A donor with three different masses

The masses along x, y and z are 1, 2.5 and 4. In effective atomic units H = ½p_x² + 0.2p_y² + 0.125p_z² − 1/r. Enclose E, the second level with odd parity under x → −x, even parity under y → −y and even parity under z → −z, in the 3D continuum.

Bounds are rounded outwards (lower ones down, upper ones up). Gaps and percentages come from the printed numbers.

Lowering every inverse mass to 0.25 leaves a Coulomb level with n = 3, so E ≥ −1/(2·0.25·3²) ≥ −0.22223.

To prove E ≥ ε, show that H − ε has at most one negative eigenvalue. For a share t of the kinetic energy, write H − ε = [t(p² + λ²)/2 − 1/r] + W. The bracket is diagonal in the Sturmians, which are Coulomb functions with the common exponent λ and ⟨1/r⟩ = 1. Its entries are tλn − 1, with n = radial nodes + ℓ + 1, so only the first few are negative. W is a sum of squares ‖Xψ‖². Projecting each Xψ on a few Sturmians can only lower it, and leaves a finite matrix (Bazley–Fox).

Take t = 0.25, λ = 0.91 and ε = −0.10352, so that W = 0.375p_x² + 0.075p_y² + 0.0000075. Drop the last term, which is positive. Let c₁ to c₈ be ψ's coefficients on (nℓ, abs(m)) = (2p, 1), (3p, 1), (4p, 1), (4f, 3), (4f, 1), (5p, 1), (5f, 3), (5f, 1). The bracket is nonnegative on all others, and on these it gives
  −0.545c₁² − 0.3175c₂² − 0.09c₃² − 0.09c₄² − 0.09c₅² + 0.1375c₆² + 0.1375c₇² + 0.1375c₈².
Projected on n ≤ 4, the term in p_x² adds
  0.4008(c₁ + (33/74)c₂ − (8√10/185)c₃ − (18/37)c₄ + 0.3768c₅ − (6√5/185)c₆ − (9√2/74)c₇ + (9√30/370)c₈)²
  + 0.4565(c₂ + (7√10/55)c₃ + (1/33)c₄ − (√15/165)c₅ − (4√5/55)c₆ − (3√2/11)c₇ + (3√30/55)c₈)²
  + 0.3909(c₃ + (√10/42)c₄ − (√6/42)c₅ + (√2/2)c₆ + (2√5/21)c₇ − (2√3/21)c₈)²
  + 0.1950(c₄ + (√2/4)c₇)²
  + 0.1950(c₅ + (√2/4)c₈)²
  + 0.1706(c₆)²
  + 0.1706(c₇)²
  + 0.1706(c₈)².
The term in p_y² adds
  0.02600(c₁ + (3/8)c₂ − (√10/10)c₃ + (3/2)c₄ + (√15/10)c₅ − (3√5/40)c₆ + (3√2/8)c₇ + (√30/40)c₈)²
  + 0.02559(c₂ − (√5/5)c₆ + √2 c₇ + (√30/15)c₈)².
The sum has the diagonal −0.118, 0.248, 0.385, 0.261, 0.167, 0.524, 0.488, 0.395. Eliminating c₈ down to c₁ gives the pivots 0.395, 0.479, 0.501, 0.146, 0.210, 0.247, −0.033, 0.157. With only one negative pivot, E ≥ −0.10352.

Now every square is projected on n ≤ N + 1 and ℓ ≤ max ℓ + 1. The upper bound is Rayleigh–Ritz's on n ≤ N, with its own λ, and both are checked in interval arithmetic.
N | max ℓ | functions | λ | t | lower | upper | gap/binding | seconds, given λ
3 | 2 | 2 | 0.9 | 0.24 | −0.104 | −0.076 | 0.32 | 0.04
4 | 3 | 5 | 0.85 | 0.24 | −0.0954 | −0.0796 | 0.18 | 0.04
6 | 5 | 14 | 0.85 | 0.24 | −0.0892 | −0.0863 | 0.033 | 0.04
8 | 7 | 30 | 0.85 | 0.24 | −0.08828 | −0.08782 | 0.0052 | 0.05
11 | 10 | 70 | 1 | 0.17 | −0.088078 | −0.088039 | 4.4e-4 | 0.06
15 | 11 | 154 | 1.2 | 0.12 | −0.0880590 | −0.0880555 | 4.0e-5 | 0.1
21 | 13 | 336 | 1.5 | 0.078 | −0.08805717 | −0.08805687 | 3.4e-6 | 0.3
29 | 16 | 672 | 1.5 | 0.078 | −0.088057006 | −0.088056974 | 3.6e-7 | 1
The binding energy obeys 0.088056974 ≤ −E ≤ 0.088057006, and relative gaps use its lower end. The earlier lower bounds fall short of the best upper one by 152% (heaviest mass) and 18% (the worked projection).

At N = 15 and ε = −0.0880590, W = 0.44p_x² + 0.14p_y² + 0.065p_z² + 0.001659. Without the term in p_x², the bound is −0.32; without p_y², the bound is −0.113; without p_z², the bound is −0.105.

Keeping only the lowest angular momenta, at N = 15 and the same λ, with t searched afresh:
max ℓ | its weight in ψ at N = 29 (uncertified) | lower | upper
1 | 0.8809 | −0.109 | −0.076
3 | 0.1009 | −0.0921 | −0.0854
5 | 0.0161 | −0.08850 | −0.08763
7 | 0.0019 | −0.088102 | −0.088002
9 | 2.0e-4 | −0.0880627 | −0.0880502

The best Ritz function's moments (uncertified) are ⟨1/r⟩ ≈ 0.176, ⟨x²⟩ ≈ 44.0, ⟨y²⟩ ≈ 11.2, ⟨z²⟩ ≈ 13.0, ⟨p_x²⟩ ≈ 0.106, ⟨p_y²⟩ ≈ 0.0776 and ⟨p_z²⟩ ≈ 0.155.

Other levels, bounded the same way:
sector | level | lower | upper | level − E ≥ | ≤
even in x, even in y, even in z | 1 | −1.02811 | −1.02799 | −0.94006 | −0.93993
even in x, even in y, odd in z | 1 | −0.326636 | −0.326631 | −0.238580 | −0.238573
even in x, odd in y, even in z | 1 | −0.275270 | −0.275267 | −0.187214 | −0.187209
odd in x, even in y, even in z | 1 | −0.186852 | −0.186850 | −0.098796 | −0.098792

Varying the mass along z:
mass along z | binding at least | at most
1.2 | 0.069434 | 0.069436
2.8 | 0.081711 | 0.081713
4 | 0.088056 | 0.088058
5.6 | 0.095120 | 0.095123